Is there a gap in a qubit chain with the move 001 ↔ 010?

Each site of an infinite chain has the states |0⟩, |1⟩, and H = Σhᵢ, where hᵢ acts on 3 consecutive sites as P₁ + (1/2)P₂, with orthogonal projectors on
P₁: 3|001⟩ − 2|010⟩
P₂: the span of |011⟩, |100⟩, |110⟩
Bound Δ, the infimum of the positive spectrum over all finite defects and domain walls between zero-energy states.

All bounds are rounded outwards (lower ones down, upper ones up). The percentage width comes from the printed bounds, as does the percentage after “at least”, which is rounded down.

The moves conserve the count N(1). Up to period 3, the repeating patterns on which no term acts are 0 and 1.

Upper bounds. H maps a finite defect in such patterns only to other shapes and positions of it, and any positive level among these is at least Δ (z is the Bloch phase per step, tried at ±1). A search of hundreds of defects for low levels gave these examples:
- …111 00 111… and …111 010 111… form a closed class, which stays in place. On it 26H = [[57,−12], [−12,34]]. Here the lowest level is (91 − √1105)/52 ≤ 1.111.
- …111 000… cannot move. On it H = 1.
- …000 1 000… only hops, in steps of 1. On it 26H = 39 − 12z − 12z⁻¹. At z = 1 this is 15/26.

On 4 sites, h₁+h₂ splits the strings on which it acts into connected classes:
0001 0010 0100: [[18,−12,0], [−12,26,−12], [0,−12,21]]/26, characteristic polynomial 338x³ − 845x² + 552x − 81, eigenvalues 0.207, 0.752, 1.54
0011 0101 (and 1 more with this spectrum): [[31,−12], [−12,8]]/26, characteristic polynomial 26x² − 39x + 4, eigenvalues (39 − √1105)/52, (39 + √1105)/52
0110 (and 1 more with this spectrum): 1
0111 (and 4 more with this spectrum): 1/2

On 5 sites, h₁+h₂+h₃ has these classes:
00001 00010 00100 01000: [[18,−12,0,0], [−12,26,−12,0], [0,−12,39,−12], [0,0,−12,21]]/26, characteristic polynomial 676x⁴ − 2704x³ + 3495x² − 1674x + 243, eigenvalues 0.259, 0.598, 1.19, 1.96
00011 00101 00110 01001 01010: [[31,−12,0,0,0], [−12,26,0,−12,0], [0,0,44,0,−12], [0,−12,0,39,−12], [0,0,−12,−12,16]]/26, eigenvalues 0.229, 0.570, 1.38, 1.79, …
00111 01011: [[31,−12], [−12,21]]/26, eigenvalues 1/2, 3/2
01100: 3/2
01101 (and 5 more with this spectrum): 1
01111 (and 4 more with this spectrum): 1/2
10001 10010 10100: [[31,−12,0], [−12,39,−12], [0,−12,21]]/26, eigenvalues 1/2, 27/26, 51/26
10011 10101: [[22,−6], [−6,4]]/13, characteristic polynomial 13x² − 26x + 4, eigenvalues (13 − 3√13)/13, (13 + 3√13)/13
11001 11010: [[44,−12], [−12,21]]/26, characteristic polynomial 26x² − 65x + 30, eigenvalues (65 − √1105)/52, (65 + √1105)/52

A short certificate, checked exactly, is M = 0.3{h₁,h₂} + 0.5{h₂,h₃} + 0.2{h₃,h₄} + 0.45{h₁,h₃} + 0.55{h₂,h₄} + {h₁,h₄} + ΣᵢΣ_P aᵢ(P) g(P) Pᵢ ≥ 0, where h = Σg(P) P:
projector | g | a₁, a₂, a₃, a₄ | g − Σa
P₁ | 1 | 0.1, 0.25, 0.25, 0.07 | 0.33
P₂ | 1/2 | 0.01, 0.01, 0.02, 0.13 | 0.33
The anticommutators have total weight 1 at each distance up to 3, as in H², and farther terms commute and have products ≥ 0. So the translates of M add up to at most H² − 0.33H, and Δ ≥ 0.33.

Lower bounds. Let εₘ be the least nonzero level of m consecutive terms with open ends. Terms more than 2 apart commute, so their products are ≥ 0, and ‖h‖ ≤ 1. Squaring the block and adding its translates, as Knabe did, then gives Δ ≥ (mεₘ − 2²)/(m − 2), which no length below makes positive. More flexibly, a semidefinite program makes Σᵢⱼhᵢhⱼ/(m − |i − j|) − γΣhᵢ/m + Y⊗1 − 1⊗Y ≥ 0 on the block, where Y acts on the excited states of m − 1 terms, within each class of strings that they connect. Over all translates Y cancels and only distant products are missing, so H² ≥ γH and Δ ≥ γ.
m | largest matrix | εₘ ≥ | in the class of | unknowns in Y | γ | seconds
3 | 5 | 0.1679 | 10011 | 19 | 0.339 | 0.1
4 | 9 | 0.2727 | 000001 | 52 | 0.576923 | 0.2
5 | 14 | 0.2760 | 0000001 | – | not run | 0.07
6 | 28 | 0.2767 | 00000001 | – | not run | 0.1
7 | 48 | 0.2768 | 000000001 | – | not run | 0.2
8 | 90 | 0.2768 | 0000000001 | – | not run | 0.4
9 | 165 | 0.2768 | 00000000001 | – | not run | 0.6

What mattered at m = 4. Each version of that inequality is limited by a worst block state (uncertified), whose products at distance 0, 1, … add up to about the best γ, in units of its energy. With Y = 0 it has <1, 7, 56, 37% of its energy on successive terms, whereas Y forces equal shares.
version | % of its energy in the leading parts of h | products by distance | γ
Y = 0 | P₁: 89, P₂: 11 | 0.945, −0.989, 0.189, ≈0 | 0.144
no products beyond distance 2 | P₂: 52, P₁: 48 | 0.740, −0.406, 0.026 | 0.360
full | P₂: 87, P₁: 13 | 0.567, −0.390, 0.400, ≈0 | 0.576923

So 0.576923 ≤ Δ ≤ 15/26, a width of under 0.001% of the upper bound. The level ε₉ ≤ 0.2769, with ≈0, ≈0, ≈0, <1, <1, 2, 11, 52, 35% of its energy on successive terms, lies at least 52% below Δ: the ends put it inside the bulk gap.